LiH₃⁵⁺ as an irregular planar cluster: a lower bound from the local energy, built term by term

An electron moves around these fixed nuclei, with positions (x, y, z) in bohr:
  1: charge 3 at (−0.1, 0.1, 0)
  2: charge 1 at (−0.9, −0.8, 0)
  3: charge 1 at (0.7, −1, 0)
  4: charge 1 at (1.5, −0.3, 0)
E is the ground-state energy. In atomic units, without the constant repulsion between the nuclei, H = −∇²/2 + V, where V is the sum over the nuclei of −(charge)/(distance from the nucleus). Write Δ for ∇².
A variational calculation with many Gaussians gives E ≈ −6.704 (computed). The task is to prove a lower bound without a basis set.

Terms that are alike share a coefficient, and are written as sums:
  Σ is over all the nuclei
  Σ_A is over nucleus 1
  Σ_B is over nucleus 2
  Σ_C is over nucleus 3
  Σ_D is over nucleus 4
  Σ_K is over the pair (3, 4), 1.1 apart
  Σ_L is over the pair (1, 2), 1.2 apart
  Σ_M is over the pair (1, 3), 1.4 apart
  Σ_N is over the pair (2, 3), 1.6 apart
  Σ_O is over the pair (1, 4), 1.6 apart
Inside a sum, a is the electron's distance from the first nucleus and b from the second. So |∇a| = 1 and Δa = 2/a, and c = ∇a·∇b is the cosine of the angle between the directions to the two nuclei. Also r² = x² + y² + z².

The local energy of φ = exp(−S) is
  W = Hφ/φ = V + ΔS/2 − |∇S|²/2.
For any state ψ, integration by parts gives ⟨ψ|H − W|ψ⟩ = ∫|∇ψ − ψ∇φ/φ|²/2 ≥ 0, so E ≥ inf W (Barta's inequality). Here S must be finite inside the region. It may have cusps, but no kink across a surface, which would add a delta function to W. W is concave in the coefficients of S, so optimizing them is a convex problem with one constraint for each configuration, and only a few constraints are active. Adding a multiple of f to S changes W at the rate Δf/2 − ∇S·∇f. It can raise the best bound by at most its coefficient times the sum of these rates, weighted by the active constraints' Lagrange multipliers. Limits are for ε → 0⁺. Where W diverges, the constraint is that its leading coefficient is not negative, and the rates are those of that coefficient. The rates use the printed coefficients. Multipliers and optimized values are only computed. The multipliers add up to 1, apart from those where W diverges, and negligible ones are left out. “Proved” means that W ≥ the bound was verified for all configurations by interval arithmetic on boxes, with 1/r as a coordinate far away, and with each pole bounded through its coefficient. Proved bounds are rounded down, and the gaps and their percentages come from the bounds and E as printed.

Start with S = α Σ_A(a) + β Σ_B(a) + γ Σ_C(a) + δ Σ_D(a), a product of orbitals on all the nuclei. W's poles at the nuclei must not be negative, so α ≥ 3, β ≥ 1, γ ≥ 1 and δ ≥ 1. But far away all the ∇a are parallel, so |∇S|² tends to at least 36, and the best bound is only −18. S needs each cusp only near its own nucleus.

Each new term comes from a scan of simple ones, with additive constants sized from the variational calculation. Every candidate in turn is added, with all the coefficients roughly optimized, and one is picked by how close its bound comes to the computed E, with a penalty for a long formula. The other candidates shown are sampled afterwards, favouring those that gain, but leaving out any that beat it or nearly tie. Pairs of the candidates shown are tried too, though some may be skipped. A pair is kept only if it looks clearly better than those tried that include the term picked and have no tiny coefficient. The search also tries dropping a term that it added earlier. These tries are reported only when they are adopted.

Round 1. About 430 candidates are tried for a term ηf, including these:
  f = Σ_O((a − b)²/(a + b)²), Δf = Σ_O(4(a − b)/(a(a + b)²) − 4(a − b)/(b(a + b)²) + 4(1 − c)/(a + b)² − 4(a − b)²/(a(a + b)³) − 4(a − b)²/(b(a + b)³) + 12(1 + c)(a − b)²/(a + b)⁴).
  f = x²/√(0.05 + r²), Δf = −7x²/((0.05 + r²)√(0.05 + r²)) + 3r²x²/((0.05 + r²)²√(0.05 + r²)) + 2/√(0.05 + r²).
  f = ln(Σ_A(exp(−2.5a)) + Σ_B(exp(−2.5a)) + 0.5 Σ_C(exp(−2.5a)) + Σ_D(exp(−2.5a))).
  f = z²/√(0.5 + r²), Δf = −7z²/((0.5 + r²)√(0.5 + r²)) + 3r²z²/((0.5 + r²)²√(0.5 + r²)) + 2/√(0.5 + r²).
  f = xy/√(0.5 + r²), Δf = 3r²xy/((0.5 + r²)²√(0.5 + r²)) − 7xy/((0.5 + r²)√(0.5 + r²)).
  f = ln(10 Σ_A(exp(−1.5a)) + Σ_B(exp(−1.5a)) + Σ_C(exp(−1.5a)) + Σ_D(exp(−1.5a))).
With all the coefficients optimized again:
  f | best η | bound
  Σ_O((a − b)²/(a + b)²) | −0.68 | −12.58
  x²/√(0.05 + r²) | no gain (meaning under about 1% of what is left to gain)
  ln(Σ_A(exp(−2.5a)) + Σ_B(exp(−2.5a)) + 0.5 Σ_C(exp(−2.5a)) + Σ_D(exp(−2.5a))) | −0.51 | −6.98
  z²/√(0.5 + r²) | no gain
  xy/√(0.5 + r²) | no gain
  ln(10 Σ_A(exp(−1.5a)) + Σ_B(exp(−1.5a)) + Σ_C(exp(−1.5a)) + Σ_D(exp(−1.5a))) | −1.8 | −6.81
Keep ln(10 Σ_A(exp(−1.5a)) + Σ_B(exp(−1.5a)) + Σ_C(exp(−1.5a)) + Σ_D(exp(−1.5a))), so that S = α Σ_A(a) + β Σ_B(a) + γ Σ_C(a) + δ Σ_D(a) + η ln(10 Σ_A(exp(−1.5a)) + Σ_B(exp(−1.5a)) + Σ_C(exp(−1.5a)) + Σ_D(exp(−1.5a))).
With η = −1.8, δ = −0.02, γ = 0.08, β = 0.021 and α = 0.44, E ≥ −6.818 is proved, which leaves a gap of 0.11 to the computed E.
At the optimum, the active constraints are:
  (1) (−0.17, −0.42, 0.29), 0.60 from nucleus 1: multiplier 0.53
  (2) (−0.03, 0.32, 0), 0.23 from nucleus 1: multiplier 0.47
  (3) (ε − 0.9, −0.8, 0), on nucleus 2: εW → β − 0.544η − 1 (to three digits), multiplier 0.02

Round 2. About 430 candidates are tried for a term ζf, including these:
  f = Σ_M(ln(a + b)), Δf = Σ_M(2/(a(a + b)) + 2/(b(a + b)) − 2(1 + c)/(a + b)²).
  f = Σ_A(ln(1 + a)), Δf = Σ_A(2/(a(1 + a)) − 1/(1 + a)²).
  f = Σ_M((a − b)²/(a + b)²), Δf = Σ_M(4(a − b)/(a(a + b)²) − 4(a − b)/(b(a + b)²) + 4(1 − c)/(a + b)² − 4(a − b)²/(a(a + b)³) − 4(a − b)²/(b(a + b)³) + 12(1 + c)(a − b)²/(a + b)⁴).
  f = Σ_O((a − b)²/(a + b)²).
  f = Σ_A(ln(0.5 + a)), Δf = Σ_A(2/(a(0.5 + a)) − 1/(0.5 + a)²).
  f = Σ_N(ln(0.5 + ab)), Δf = Σ_N(2a/(b(0.5 + ab)) + 2b/(a(0.5 + ab)) + 2c/(0.5 + ab) − a²/(0.5 + ab)² − b²/(0.5 + ab)² − 2abc/(0.5 + ab)²).
With all the coefficients optimized again:
  f | rates at (1), (2), (3) | weighted sum | best ζ | bound
  Σ_M(ln(a + b)) | −0.035, −0.79, 0 | −0.39 | −0.15 | −6.766
  Σ_A(ln(1 + a)) | −0.86, 0.61, 0 | −0.17 | −0.14 | −6.802
  Σ_M((a − b)²/(a + b)²) | 1.8, −0.041, 0 | 0.93 | 0.021 | −6.801
  Σ_O((a − b)²/(a + b)²) | 1.2, −0.017, 0 | 0.63 | 0.033 | −6.802
  Σ_A(ln(0.5 + a)) | −1.4, 0.65, 0 | −0.44 | −0.051 | −6.802
  Σ_N(ln(0.5 + ab)) | 1.8, −2.4, 3.2 | −0.11 | −0.043 | −6.812
Keep Σ_M(ln(a + b)), so that S = α Σ_A(a) + β Σ_B(a) + γ Σ_C(a) + δ Σ_D(a) + η ln(10 Σ_A(exp(−1.5a)) + Σ_B(exp(−1.5a)) + Σ_C(exp(−1.5a)) + Σ_D(exp(−1.5a))) + ζ Σ_M(ln(a + b)).
With ζ = −0.14, η = −1.82, δ = −0.03, γ = 0.181, β = 0.011 and α = 0.48, E ≥ −6.768 is proved, which leaves a gap of 0.064.
At the optimum, the active constraints are:
  (1) (−0.133, 0.343, 0), 0.25 from nucleus 1: multiplier 0.377
  (2) (0.17, −0.18, 0), 0.39 from nucleus 1: multiplier 0.36
  (3) (−0.61, 0.07, 0), 0.51 from nucleus 1: multiplier 0.26
  (4) (−0.93, −0.82, 0), 0.036 from nucleus 2: multiplier 0.003

Round 3. About 430 candidates are tried for a term κf, including these:
  f = Σ_N(ln(0.5 + ab)).
  f = Σ_L(a/(1 + b)), Δf = Σ_L(2/(a(1 + b)) − 2a/(b(1 + b)²) − 2c/(1 + b)² + 2a/(1 + b)³).
  f = ln(Σ_A(exp(−1.5a)) + Σ_B(exp(−1.5a)) + 30 Σ_C(exp(−1.5a)) + Σ_D(exp(−1.5a))).
  f = ln(Σ_A(exp(−6a)) + Σ_B(exp(−6a)) + Σ_C(exp(−6a)) + 30 Σ_D(exp(−6a))).
  f = Σ_O(b/(1 + a)), Δf = Σ_O(2/(b(1 + a)) − 2b/(a(1 + a)²) − 2c/(1 + a)² + 2b/(1 + a)³).
  f = Σ_M(1/(a² + b²)), Δf = Σ_M(−12/(a² + b²)² + 8a²/(a² + b²)³ + 8b²/(a² + b²)³ + 16abc/(a² + b²)³).
  f = Σ_O(b/(0.5 + a)), Δf = Σ_O(2/(b(0.5 + a)) − 2b/(a(0.5 + a)²) − 2c/(0.5 + a)² + 2b/(0.5 + a)³).
With all the coefficients optimized again:
  f | rates at (1), (2), (3), (4) | weighted sum | best κ | bound
  Σ_N(ln(0.5 + ab)) | −2.4, 2.2, 0.44, 69 | 0.21 | 0.047 | −6.762
  Σ_L(a/(1 + b)) | 0.33, −0.073, −0.64, −30 | −0.16 | −0.14 | −6.752
  ln(Σ_A(exp(−1.5a)) + Σ_B(exp(−1.5a)) + 30 Σ_C(exp(−1.5a)) + Σ_D(exp(−1.5a))) | 2.55, −4.59, 2.26, −7.53 | −0.13 | −0.074 | −6.760
  ln(Σ_A(exp(−6a)) + Σ_B(exp(−6a)) + Σ_C(exp(−6a)) + 30 Σ_D(exp(−6a))) | −5.2, 5.4, 8.5, −150 | 1.7 | 0.0043 | −6.761
  Σ_O(b/(1 + a)) | −1.2, 3.0, −0.49, 0.15 | 0.50 | 0.019 | −6.758
  Σ_M(1/(a² + b²)) | 1.5, −6.3, 1.1, 0.85 | −1.4 | −0.016 | −6.751
  Σ_O(b/(0.5 + a)) | −0.78, 6.3, 0.82, 0.75 | 2.2 | 0.0034 | −6.760
Keep Σ_M(1/(a² + b²)), so that S = α Σ_A(a) + β Σ_B(a) + γ Σ_C(a) + δ Σ_D(a) + η ln(10 Σ_A(exp(−1.5a)) + Σ_B(exp(−1.5a)) + Σ_C(exp(−1.5a)) + Σ_D(exp(−1.5a))) + ζ Σ_M(ln(a + b)) + κ Σ_M(1/(a² + b²)).
With κ = −0.016, ζ = −0.184, η = −1.81, δ = −0.01, γ = 0.176, β = 0.029 and α = 0.52, E ≥ −6.753 is proved, which leaves a gap of 0.049.
At the optimum, the active constraints are:
  (1) (−0.21, −0.38, 0.42), 0.65 from nucleus 1: multiplier 0.362
  (2) (−0.06, 0.41, 0), 0.31 from nucleus 1: multiplier 0.26
  (3) (0.15, 0, 0), 0.27 from nucleus 1: multiplier 0.21
  (4) (−0.66, 0.19, 0), 0.57 from nucleus 1: multiplier 0.16
  (5) (−1.01, −0.87, 0), 0.13 from nucleus 2: multiplier 0.008
  (6) (ε − 0.1, 0.1, 0), on nucleus 1: εW → α − 1.45η + 0.735ζ − 3 (to three digits), multiplier 0.51

Round 4. About 430 candidates are tried for a term νf, including these:
  f = Σ_L(a/(1 + b)).
  f = ln(Σ_A(exp(−3a)) + 0.5 Σ_B(exp(−3a)) + Σ_C(exp(−3a)) + Σ_D(exp(−3a))).
  f = Σ_O((a − b)³), Δf = Σ_O(−6a²/b + 30a + 6b²/a − 30b − 12ac + 12bc).
  f = Σ_D(ln(0.5 + a)), Δf = Σ_D(2/(a(0.5 + a)) − 1/(0.5 + a)²).
  f = Σ_N(ab/(a + b)), Δf = Σ_N(2a/(b(a + b)) + 2b/(a(a + b)) + 2c/(a + b) − 2a(2 + c)/(a + b)² − 2b(2 + c)/(a + b)² + 4ab(1 + c)/(a + b)³).
  f = Σ_D(ln(0.1 + a)), Δf = Σ_D(2/(a(0.1 + a)) − 1/(0.1 + a)²).
One more from the sample is left out, because its weighted sum of rates is unreliable.
With all the coefficients optimized again:
  f | rates at (1), (2), (3), (4), (5), (6) | weighted sum | best ν | bound
  Σ_L(a/(1 + b)) | −0.77, −0.015, 0.34, −0.71, −6.7, 0.45 | −0.15 | −0.14 | −6.742
  ln(Σ_A(exp(−3a)) + 0.5 Σ_B(exp(−3a)) + Σ_C(exp(−3a)) + Σ_D(exp(−3a))) | 4.0, 0.37, −1.7, 4.3, −12, −2.9 | 0.30 | 0.040 | −6.741
  Σ_O((a − b)³) | −7.1, −3.5, −23, 11, −1.0, 8.2 | −2.4 | no gain
  Σ_D(ln(0.5 + a)) | −0.319, −0.289, 1.74, −1.04, −0.866, 0 | 0.0015 | no gain
  Σ_N(ab/(a + b)) | 0.316, −1.13, 0.504, 0.00583, 3.43, 0 | −0.045 | −0.030 | −6.750
  Σ_D(ln(0.1 + a)) | −0.413, −0.381, 2.17, −1.24, −1.01, 0 | 0.00065 | no gain
Keep ln(Σ_A(exp(−3a)) + 0.5 Σ_B(exp(−3a)) + Σ_C(exp(−3a)) + Σ_D(exp(−3a))), so that S = α Σ_A(a) + β Σ_B(a) + γ Σ_C(a) + δ Σ_D(a) + η ln(10 Σ_A(exp(−1.5a)) + Σ_B(exp(−1.5a)) + Σ_C(exp(−1.5a)) + Σ_D(exp(−1.5a))) + ζ Σ_M(ln(a + b)) + κ Σ_M(1/(a² + b²)) + ν ln(Σ_A(exp(−3a)) + 0.5 Σ_B(exp(−3a)) + Σ_C(exp(−3a)) + Σ_D(exp(−3a))).
With ν = 0.04, κ = −0.02, ζ = −0.19, η = −2.03, δ = −0.016, γ = 0.176, β = 0.02 and α = 0.324, E ≥ −6.743 is proved, which leaves a gap of 0.039.
At the optimum, the active constraints are:
  (1) (−0.17, 0.42, 0), 0.33 from nucleus 1: multiplier 0.324
  (2) (−0.22, −0.41, 0.42), 0.67 from nucleus 1: multiplier 0.32
  (3) (0.07, 0.04, 0), 0.18 from nucleus 1: multiplier 0.23
  (4) (−0.74, −0.45, 0.34), 0.51 from nucleus 2: multiplier 0.09
  (5) (−0.51, 0.31, 0), 0.46 from nucleus 1: multiplier 0.03
  (6) (0.27, −0.64, 0), 0.56 from nucleus 3: multiplier 0.006

Round 5. About 420 candidates are tried for a term τf, including these:
  f = Σ_L(a/(0.1 + b)), Δf = Σ_L(2/(a(0.1 + b)) − 2a/(b(0.1 + b)²) − 2c/(0.1 + b)² + 2a/(0.1 + b)³).
  f = ln(Σ(exp(−1.5a))), for which, with m for the sum, ∇m = Σ((−1.5 exp(−1.5a))∇a), Δm = Σ((2.25 − 3/a) exp(−1.5a)) and Δf = Δm/m − |∇m|²/m².
  f = Σ_L(a/(1 + b)).
  f = Σ_K((a − b)⁴), Δf = Σ_K(8(a − b)³/a − 8(a − b)³/b + 24(1 − c)(a − b)²).
  f = Σ_A(√(0.5 + a²)), Δf = Σ_A(3/√(0.5 + a²) − a²/((0.5 + a²)√(0.5 + a²))).
  f = (x³ − 3xy²)/(0.5 + r²)², Δf = −36x³/(0.5 + r²)³ + 108xy²/(0.5 + r²)³ + 24r²x³/(0.5 + r²)⁴ − 72r²xy²/(0.5 + r²)⁴.
With all the coefficients optimized again:
  f | rates at (1), (2), (3), (4), (5), (6) | weighted sum | best τ | bound
  Σ_L(a/(0.1 + b)) | −0.097, −1.5, 1.8, −3.7, −0.71, −0.76 | −0.46 | −0.0056 | −6.739
  ln(Σ(exp(−1.5a))) | 1.15, 0.833, −2.75, −0.399, 1.73, −1.15 | 0.016 | no gain
  Σ_L(a/(1 + b)) | −0.077, −0.82, 1.1, −1.6, −0.47, −0.53 | −0.20 | −0.11 | −6.732
  Σ_K((a − b)⁴) | 0.068, −0.31, 0.27, −0.52, 0.15, −1.3 | −0.065 | no gain
  Σ_A(√(0.5 + a²)) | 0.46, −0.63, 1.3, −1.1, −0.13, −0.65 | 0.14 | 0.021 | −6.738
  (x³ − 3xy²)/(0.5 + r²)² | −5.4, −2.4, −0.16, −0.30, −0.33, 5.1 | −2.6 | no gain
Keep Σ_L(a/(1 + b)), so that S = α Σ_A(a) + β Σ_B(a) + γ Σ_C(a) + δ Σ_D(a) + η ln(10 Σ_A(exp(−1.5a)) + Σ_B(exp(−1.5a)) + Σ_C(exp(−1.5a)) + Σ_D(exp(−1.5a))) + ζ Σ_M(ln(a + b)) + κ Σ_M(1/(a² + b²)) + ν ln(Σ_A(exp(−3a)) + 0.5 Σ_B(exp(−3a)) + Σ_C(exp(−3a)) + Σ_D(exp(−3a))) + τ Σ_L(a/(1 + b)).
With τ = −0.1, ν = 0.03, κ = −0.014, ζ = −0.17, η = −1.87, δ = −0.02, γ = 0.175, β = 0.013 and α = 0.555, E ≥ −6.733 is proved, which leaves a gap of 0.029.
At the optimum, the active constraints are:
  (1) (−0.48, 0.23, 0), 0.40 from nucleus 1: multiplier 0.41
  (2) (0.39, 0.25, 0), 0.51 from nucleus 1: multiplier 0.25
  (3) (−0.11, −0.34, 0.36), 0.57 from nucleus 1: multiplier 0.17
  (4) (0.32, −0.55, 0.24), 0.64 from nucleus 3: multiplier 0.11
  (5) (0.06, −0.07, 0), 0.23 from nucleus 1: multiplier 0.06
  (6) (ε − 0.1, 0.1, 0), on nucleus 1: εW → α − 1.45η + 0.735ζ − 2.89ν + 0.454τ − 3 (to three digits), multiplier 0.73

Round 6. About 420 candidates are tried for a term ξf, including these:
  f = Σ_M(1/(a + b)), Δf = Σ_M(−2/(a(a + b)²) − 2/(b(a + b)²) + 4(1 + c)/(a + b)³).
  f = z²/√(0.5 + r²).
  f = xy/(0.05 + r²)², Δf = 24r²xy/(0.05 + r²)⁴ − 28xy/(0.05 + r²)³.
  f = Σ_D(1/(0.5 + a²)), Δf = Σ_D(8a²/(0.5 + a²)³ − 6/(0.5 + a²)²).
  f = ln(Σ(exp(−3a))), for which, with m for the sum, ∇m = Σ((−3 exp(−3a))∇a), Δm = Σ((9 − 6/a) exp(−3a)) and Δf = Δm/m − |∇m|²/m².
With all the coefficients optimized again:
  f | rates at (1), (2), (3), (4), (5), (6) | weighted sum | best ξ | bound
  Σ_M(1/(a + b)) | 1.05, 0.556, 0.184, −0.841, −2.75, −0.541 | −0.052 | −0.14 | −6.7268
  z²/√(0.5 + r²) | 1.1, 1.2, −0.76, 0.49, 1.4, 0 | 0.76 | 0.0041 | −6.7298
  xy/(0.05 + r²)² | 2.6, −9.9, −0.59, 0.32, 310, 0 | 17 | no gain
  Σ_D(1/(0.5 + a²)) | 0.60, −1.2, 0.21, −0.37, −0.93, 0 | −0.11 | −0.012 | −6.7312
  ln(Σ(exp(−3a))) | 2.41, 3.53, 3.41, −0.515, −3.17, −2.85 | 0.12 | 0.037 | −6.7285
Keep Σ_M(1/(a + b)), so that S = α Σ_A(a) + β Σ_B(a) + γ Σ_C(a) + δ Σ_D(a) + η ln(10 Σ_A(exp(−1.5a)) + Σ_B(exp(−1.5a)) + Σ_C(exp(−1.5a)) + Σ_D(exp(−1.5a))) + ζ Σ_M(ln(a + b)) + κ Σ_M(1/(a² + b²)) + ν ln(Σ_A(exp(−3a)) + 0.5 Σ_B(exp(−3a)) + Σ_C(exp(−3a)) + Σ_D(exp(−3a))) + τ Σ_L(a/(1 + b)) + ξ Σ_M(1/(a + b)).
With ξ = −0.14, τ = −0.12, ν = 0.04, κ = −0.016, ζ = −0.34, η = −2, δ = −0.022, γ = 0.2251, β = 0.009 and α = 0.454, E ≥ −6.728 is proved, which leaves a gap of 0.024.

In all, S = 0.454 Σ_A(a) + 0.009 Σ_B(a) + 0.2251 Σ_C(a) − 0.022 Σ_D(a) − 2 ln(10 Σ_A(exp(−1.5a)) + Σ_B(exp(−1.5a)) + Σ_C(exp(−1.5a)) + Σ_D(exp(−1.5a))) − 0.34 Σ_M(ln(a + b)) − 0.016 Σ_M(1/(a² + b²)) + 0.04 ln(Σ_A(exp(−3a)) + 0.5 Σ_B(exp(−3a)) + Σ_C(exp(−3a)) + Σ_D(exp(−3a))) − 0.12 Σ_L(a/(1 + b)) − 0.14 Σ_M(1/(a + b))
gives E ≥ −6.728. The gap is 0.36% of the binding energy, −E.